Is Seidl's plan optimal for four particles with a Gaussian repulsion?

On a continuous line, the unit cells from x = 0 to 8 have constant densities ρ = A 0.3, B 0.5, C 0.7, D 0.9, E 0.6, F 0.5, G 0.3, H 0.2. Pairs at distance d repel with w = exp(−d²/4). V is the least mean repulsion of any plan, a joint distribution of the 4 positions with density ρ.

Bounds on V are rounded outwards (lower ones down, upper ones up), and percentages come from the printed numbers. Numbers after “at least” are rounded down, and those after “within” up, as is the constant κ.

With ∫xρ = 14.7 and ∫x²ρ ≈ 68.133, the mean d² of a pair is at most about (2/3)(68.133 − 216.09/4) = 9.407, which would need a fixed centre of mass. As w is falling and convex in d², V ≥ 0.571.

The running totals of ρ are 0.3, 0.8, 1.5, 2.4, 3, 3.5, 3.8, 4. Seidl's plan puts particles where they reach t, t + 1, t + 2 and t + 3, for t uniform in (0, 1), moving linearly through
t | positions | repulsion, at the unrounded positions
0 | 0, 2.29, 3.56, 5 | 1.736
0.3 | 1, 2.71, 3.89, 5.6 | 1.923
0.4 | 1.2, 2.86, 4, 5.8 | 1.930
0.5 | 1.4, 3, 4.17, 6 | 1.928
0.8 | 2, 3.33, 4.67, 7 | 1.744
1 | 2.29, 3.56, 5, 8 | 1.533
Integrating over t gives V ≤ 1.80431. The plan would be optimal if w were convex in d, but w is concave below d ≈ 1.41. The tangent at d = 2.25 stays under w down to 0, and using it on that stretch makes w convex and gives V ≥ 1.66947. The two differ because neighbours come within 1.15.

A plan on cell centres becomes a continuous one, with the same distances, when all particles slide together across their cells. This one gives V ≤ 1.875:
probability | cells | d | repulsion, rounded
0.3 | ACDF | 2, 3, 5, 1, 3, 2 | 0.3679 + 0.1054 + 0.0019 + 0.7788 + 0.1054 + 0.3679 = 1.7273
0.1 | BDDF | 2, 2, 4, 0, 2, 2 | 0.3679 + 0.3679 + 0.0183 + 1.0000 + 0.3679 + 0.3679 = 2.4899
0.2 | BDEG | 2, 3, 5, 1, 3, 2 | 0.3679 + 0.1054 + 0.0019 + 0.7788 + 0.1054 + 0.3679 = 1.7273
0.2 | BDEH | 2, 3, 6, 1, 4, 3 | 0.3679 + 0.1054 + 0.0001 + 0.7788 + 0.0183 + 0.1054 = 1.3759
0.1 | CCEF | 0, 2, 3, 2, 3, 1 | 1.0000 + 0.3679 + 0.1054 + 0.3679 + 0.1054 + 0.7788 = 2.7254
0.1 | CCEG | 0, 2, 4, 2, 4, 2 | 1.0000 + 0.3679 + 0.0183 + 0.3679 + 0.0183 + 0.3679 = 2.1403

For a lower bound, take any plan and round each coordinate up or down at random, independently and without bias, to a mesh of spacing h. That adds a variance of h²/6 on average, so if w″ ≤ κ the repulsion rises by at most κh²/6 for each pair, or κh² in all. Here w″ peaks at d² = 6, and κ = 0.224 suffices. Whatever the plan, each cell's weight goes equally to its ends, giving node occupations m. So for any potential u on the nodes, the rounded plan costs at least the mesh bound, Σmu + min(repulsion − Σu), minimized over all their configurations. For h = 1, with an optimal u rounded:
x = 0, 1, 2, 3, 4, 5, 6, 7, 8: m = 0.15, 0.4, 0.6, 0.8, 0.75, 0.55, 0.4, 0.25, 0.1; u = 0.281, 0.749, 1.366, 1.674, 1.674, 1.366, 0.676, 0.281, 0
Rounded down, Σmu is 4.848 and the minimum is −3.0468, with particles at 0, 2, 4 and 5.

Finer meshes, with upper bounds from sliding plans across cells of side h (the best of which stands for V in gap/V), give
h | nodes | mesh bound | κh², rounded up | V ≥ | V ≤ | gap/V | time
1 | 9 | 1.801 | 0.224 | 1.577 | 1.875 | 17% | 0.02 s
1/2 | 17 | 1.805 | 0.056 | 1.749 | 1.829 | 4.4% | 0.02 s
1/4 | 33 | 1.8038 | 0.0140 | 1.7898 | 1.8077 | 0.99% | 0.1 s
1/8 | 65 | 1.8034 | 0.0035 | 1.7999 | 1.8047 | 0.27% | 0.9 s
1/16 | 129 | 1.80336 | 0.00088 | 1.80248 | 1.80374 | 0.070% | 10 s

In the finest mesh plan, particles can coincide, and the centre of mass has variance 0.30, against 0.32 in Seidl's. A particle's mean distance to its nearest neighbour, by its cell, is (uncertified)
cell | A | B | C | D | E | F | G | H
Seidl's plan | 2.00 | 1.54 | 1.23 | 1.24 | 1.28 | 1.66 | 2.08 | 2.67
mesh plan | 2.05 | 1.59 | 1.07 | 1.21 | 1.25 | 1.63 | 2.12 | 2.67

The best of these bounds are 1.80248 ≤ V ≤ 1.80374, so Seidl's plan is too high by at least 0.031%. Changing the range in w = exp(−d²/s), and taking the better of the mesh h = 1/8 and the bounds from Seidl's plan:
s | V ≥ | V ≤ | Seidl's plan | which is
0.25 | 0.002810 | 0.002811 | 0.002811 | optimal, as the tangent at d = 0.57 leaves w unchanged at all its distances
1 | 0.3432 | 0.3433 | 0.3433 | optimal, as the tangent at d = 1.13 leaves w unchanged at all its distances
9 | 2.9811 | 2.9841 | 3.0219 | too high by at least 1.2%
36 | 4.7649 | 4.7663 | 4.8334 | too high by at least 1.4%